Lowest level of a polyomino of 17 squares with free, repulsive and attractive walls

A B C D ·
E F G H ·
I J K L M
N O P Q ·

In the union of these 17 unit squares, a particle has the energy ∫|∇ψ|² + ∮αψ², so that ∂ψ/∂n + αψ = 0 on the boundary. Here α = −1 along the right of M; α = 2 along the top of M; and α = 0 (free, or Neumann) on every other wall. Bound the lowest eigenvalue λ, in the continuum, and decide its sign. Then bound the probabilities of some well-occupied squares.

Bounds, including those on probabilities, are rounded outwards (lower ones down, upper ones up). Gaps and the probabilities' ranges come from the printed numbers.

A constant ψ gives λ ≤ (2×1 − 1×1)/17 = 1/17. Along a straight run of squares, the energy per unit probability is at least the lowest level of an interval with the same length and end coefficients.

direction | runs | length | α at the ends | level ≥
along x | ABCD, EFGH, NOPQ | 4 | 0, 0 | 0
along x | IJKLM | 5 | −1, 0 | −1.0002
along y | AEIN, BFJO, CGKP, DHLQ | 4 | 0, 0 | 0
along y | M | 1 | 0, 2 | 1.1596

No square's two runs are cheaper than I's, so slicing gives λ ≥ −1.0002.

From above, try a piecewise bilinear ψ with these corner values:

 7  7  7  7  7  ·
 7  7  7  7  7  ·
 7  7  7  7  6  7
 7  7  7  7  8 17
 7  7  7  7  7  ·

Summed over A to Q, ∫|∇ψ|² = (0 + 0 + 0 + 0 + 0 + 0 + 0 + 4 + 0 + 0 + 0 + 10 + 430 + 0 + 0 + 0 + 4)/6 = 224/3 and ∫ψ² = (1764 + 1764 + 1764 + 1764 + 1764 + 1764 + 1764 + 1642 + 1764 + 1764 + 1764 + 1768 + 3448 + 1764 + 1764 + 1764 + 1894)/36 = 7921/9. The integral of ψ² is 457/3 where α = −1 and 127/3 where α = 2. So λ ≤ 63/7921 ≤ 0.007954.

Hersch's method gives each shared edge its own number p, and adds p∫ψ² over that edge to the energy on one side and −p∫ψ² on the other, which changes nothing in total. Each square then separates into intervals with these Robin coefficients at their ends (α at walls), and λ is at least the lowest square's level. The table gives each interval's two coefficients and its ground state, with rounded constants and coordinates measured within the square, and adds up the exact levels, each rounded down.

square | x ends: ground state | y ends: ground state | level ≥
A | (0, −0.03): cosh(0.174x) | (−0.01, 0): cosh(0.100(1−y)) | −0.0304 − 0.0101 = −0.0405
B | (0.03, −0.06): cosh(0.179x + 0.17) | (−0.01, 0): cosh(0.100(1−y)) | −0.0322 − 0.0101 = −0.0423
C | (0.06, −0.05): cos(0.0835x − 0.62) | (−0.05, 0): cosh(0.225(1−y)) | 0.0069 − 0.0509 = −0.0440
D | (0.05, 0): cos(0.222(1−x)) | (−0.09, 0): cosh(0.305(1−y)) | 0.0491 − 0.0928 = −0.0437
E | (0, −0.04): cosh(0.201x) | (−0.01, 0.01): exp(−0.01y) | −0.0406 − 0.0001 = −0.0407
F | (0.04, −0.08): cosh(0.209x + 0.19) | (−0.01, 0.01): exp(−0.01y) | −0.0438 − 0.0001 = −0.0439
G | (0.08, −0.13): cosh(0.248x + 0.33) | (−0.03, 0.05): cos(0.136y + 0.22) | −0.0615 + 0.0183 = −0.0432
H | (0.13, 0): cos(0.353(1−x)) | (−0.23, 0.09): cosh(0.410(1−y) + 0.22) | 0.1245 − 0.1685 = −0.0440
I | (0, −0.05): cosh(0.225x) | (0, 0.01): cos(0.0998y) | −0.0509 + 0.0099 = −0.0410
J | (0.05, −0.09): cosh(0.212x + 0.24) | (−0.01, 0.01): exp(−0.01y) | −0.0451 − 0.0001 = −0.0452
K | (0.09, −0.13): cosh(0.229x + 0.42) | (−0.02, 0.03): cos(0.0968y + 0.20) | −0.0524 + 0.0093 = −0.0431
L | (0.13, −0.45): cosh(0.650x + 0.20) | (0.16, 0.23): cos(0.614y − 0.26) | −0.4224 + 0.3765 = −0.0459
M | (0.45, −1): cosh(1.10x + 0.44) | (0, 2): cos(1.08y) | −1.2050 + 1.1596 = −0.0454
N | (0, −0.04): cosh(0.201x) | (0, 0): 1 | −0.0406
O | (0.04, −0.09): cosh(0.233x + 0.17) | (0, 0.01): cos(0.0998y) | −0.0546 + 0.0099 = −0.0447
P | (0.09, −0.14): cosh(0.252x + 0.37) | (0, 0.02): cos(0.141y) | −0.0637 + 0.0198 = −0.0439
Q | (0.14, 0): cos(0.366(1−x)) | (0, −0.16): cosh(0.411y) | 0.1337 − 0.1690 = −0.0353

Hence λ ≥ −0.0459, set by L. Subdividing tightens this. Each row below uses the optimal p on its grid for the lower bound, and Rayleigh–Ritz with piecewise biquadratic functions for the upper one. The best trial state's kinetic energy is 0.288. Graded parts grow as 1:3:5:… from both ends.

parts per side | numbers p | functions | lower | upper | gap/kinetic energy | time
1 | 25 | 87 | −0.0432 | −0.0327 | 3.6% | 10 ms
2 equal | 118 | 309 | −0.0382 | −0.0341 | 1.4% | 20 ms
4 graded | 508 | 1161 | −0.0359 | −0.0346 | 0.45% | 50 ms
8 graded | 2104 | 4497 | −0.03508 | −0.03477 | 0.11% | 0.2 s
16 graded | 8560 | 17697 | −0.034866 | −0.034787 | 0.027% | 1.0 s

The attraction pulls λ below zero, which row 1 above is the first to prove.

Add a potential ±v where the ground state has probability P. As a trial state it gives λ(±v) ≤ λ ± vP, so with λ ≤ −0.034787, Hersch's lower bounds on λ(+v) and λ(−v) confine P.

place | v | λ(+v) ≥ | λ(−v) ≥ | proved range of P | best trial state
M | 0.02 | −0.030701 | −0.039447 | 20.4% to 23.3% | 21.8%
L | 0.1 | −0.027784 | −0.042415 | 7.0% to 7.7% | 7.3%
Q | 0.05 | −0.031473 | −0.038536 | 6.6% to 7.5% | 7.1%
P | 0.1 | −0.029575 | −0.040623 | 5.2% to 5.9% | 5.5%